Ground-state bootstrap of two coupled Kerr oscillators with two-photon driving

Bosonic modes a and b have, with no cut-off on the number of quanta,
  H = a†²a² − a†a + b†²b² − 3b†b − 0.5(b†² + b²) + (a†b† + ab) − 0.25(a†²b² + b†²a²).
Bound its lowest eigenvalue E₀ on both sides.

Bounds, including derived ones, are rounded outwards (lower ones down, upper ones up). Widths and growth factors come from the printed numbers, and keep two significant digits.

Means are taken in a ground state, averaged over (a, b) → (−a, −b) and complex conjugation, so they are real. The equations of motion are
  [a, H] = 2a†a² − 0.5a†b² − a + b†
  [b, H] = −0.5b†a² + 2b†b² + a† − b† − 3b
Stationarity, ⟨[O, H]⟩ = 0, gives
  O = a²: 4⟨a†a³⟩ − ⟨a†ab²⟩ + 2⟨b†a⟩ − 0.5⟨b²⟩ = 0
  O = a†b: −2.5⟨a†b†a²⟩ + 2.5⟨b†²ab⟩ + ⟨a²⟩ − ⟨ab⟩ − 2⟨b†a⟩ − ⟨b²⟩ = 0
  O = ab: −0.5⟨b†a³⟩ + 2⟨a†a²b⟩ + 2⟨b†ab²⟩ − 0.5⟨b†³a⟩ + ⟨a†a⟩ − 4⟨ab⟩ − ⟨b†a⟩ + ⟨b†b⟩ + 1 = 0
  O = b²: −⟨b†a²b⟩ + 4⟨b†b³⟩ − 0.5⟨a²⟩ + 2⟨b†a⟩ − 4⟨b²⟩ − 2⟨b†b⟩ − 1 = 0
  O = b†²a²: 4⟨a†b†²a³⟩ + ⟨a†²b†a²b⟩ − 4⟨b†³a²b⟩ − ⟨a†b†²ab²⟩ + 0.5⟨a†²a²⟩ − 2⟨b†a³⟩ + 2⟨b†a²b⟩ + 4⟨b†²a²⟩ + 2⟨b†³a⟩ − 0.5⟨b†²b²⟩ + ⟨a²⟩ = 0
No operator lowers the ground energy, so ⟨O†[H, O]⟩ ≥ 0:
  O = a: −2⟨a†²a²⟩ + 0.5⟨b†²a²⟩ + ⟨a†a⟩ − ⟨ab⟩ ≥ 0
  O = a†: 2⟨a†²a²⟩ − 0.5⟨b†²a²⟩ + 3⟨a†a⟩ + ⟨ab⟩ − 1 ≥ 0
  O = b: 0.5⟨b†²a²⟩ − 2⟨b†²b²⟩ − ⟨ab⟩ + ⟨b²⟩ + 3⟨b†b⟩ ≥ 0
  O = b†: −0.5⟨b†²a²⟩ + 2⟨b†²b²⟩ + ⟨ab⟩ − ⟨b²⟩ + ⟨b†b⟩ − 3 ≥ 0
  O = a†a: ⟨b†²a²⟩ − ⟨ab⟩ ≥ 0
  O = a†b: 0.5⟨a†b†²a³⟩ + 2⟨a†²b†a²b⟩ − 0.5⟨b†³a²b⟩ − 2⟨a†b†²ab²⟩ − ⟨a†a²b⟩ + 0.5⟨b†²a²⟩ + ⟨a†ab²⟩ + 6⟨a†b†ab⟩ + ⟨b†ab²⟩ − 2⟨b†²b²⟩ − 2⟨ab⟩ + ⟨b²⟩ + 2⟨b†b⟩ ≥ 0

For a short certificate, H equals −10.4 + v†Gv, where the positive pivots of G's Gaussian elimination show that it is a sum of squares:
  v = (b², ab, a², b†b, b†a, a†a, b†², 1), G = [0.1813, −0.0514, −0.25, 0.159, 0, −0.0422, 0, −0.563; −0.0514, 0.169, 0.069, −0.0217, 0.032, −0.183, 0, 0.9566; −0.25, 0.069, 0.72, 0, 0.183, 0, 0, 0; 0.159, −0.0217, 0, 0.766, 0.0514, −0.139, −0.159, −1.9884; 0, 0.032, 0.183, 0.0514, 0.109, −0.069, 0.0217, −0.0514; −0.0422, −0.183, 0, −0.139, −0.069, 0.28, 0.0102, −0.6945; 0, 0, 0, −0.159, 0.0217, 0.0102, 0.0527, 0.381; −0.563, 0.9566, 0, −1.9884, −0.0514, −0.6945, 0.381, 10.2946], pivots ≈ 0.18, 0.15, 0.38, 0.49, 0.0053, 0.0091, 6.8×10⁻⁴, 0.025
So E₀ ≥ −10.4.

By themselves, squares O†O with O above degree 2 add nothing, since their leading terms can't cancel. They count in the rows that impose both ⟨O†O⟩ ≥ 0 and ⟨O†[H, O]⟩ ≥ 0. The table has the least and greatest ⟨H⟩ that the constraints allow, for all O up to a degree, from exactly checked semidefinite duals. The width between them is relative to 0.823, the best upper bound's gain over the best coherent state, whose energy is about −8.934.

constraints | free moments | lower | upper | width | seconds
squares only | 25 | −9.941 | none | — | 0.03
both, degree 2 | 38 | −9.939 | −2.689 | 8.8 | 0.1
both, degree 3 | 81 | −9.795 | −6.557 | 3.9 | 0.6
both, degree 4 | 145 | −9.75740 | −9.665 | 0.11 | 5
both, degree 5 | 234 | −9.756702023 | −9.7499 | 0.0083 | 47

A trial state with 30 oscillator states a mode gives E₀ ≤ −9.756702021. With constraints left out at degree 4, each bound's distance from the opposite end of the best interval, [−9.756702023, −9.756702021], grows by the factor in brackets:

restriction | lower | upper
O above degree 2 only annihilates | −9.869 (×160) | −4.128 (×61)
O above degree 2 has at most one creation operator | −9.771 (×20) | −8.780 (×11)
no O above degree 2 mixes modes | −9.809 (×75) | −4.544 (×57)
⟨O†[H, O]⟩ ≥ 0 only to degree 3, stationarity kept | −9.75740 (×1.0) | −9.659 (×1.1)
⟨O†O⟩ only to degree 3 | −9.769 (×18) | −8.836 (×10)

With ⟨H⟩ at most the trial state's energy, the constraints bound other means, beside uncertified values.

mean of | certified at degree 4 | an optimum with squares only
a†a | [1.9468, 1.9548] | 2.00
b†b | [3.0177, 3.0265] | 3.03
a†²a² | [3.047, 3.065] | 3.02
a†² + a² | [3.3033, 3.3113] | 2.93
a†b + b†a | [−4.612, −4.599] | −4.17
a†b† + ab | [−4.7668, −4.7623] | −4.77
a†b†ab | [5.998, 6.009] | 6.17

The best coherent state, rounded to a = −1.4 and b = 1.7, gives E₀ ≤ −8.918. The ratio ⟨a†²a²⟩/⟨a†a⟩² is in [0.797, 0.809], so the number distribution is narrower than Poisson's. The covariance of a†a and b†b is positive, in [0.081, 0.135].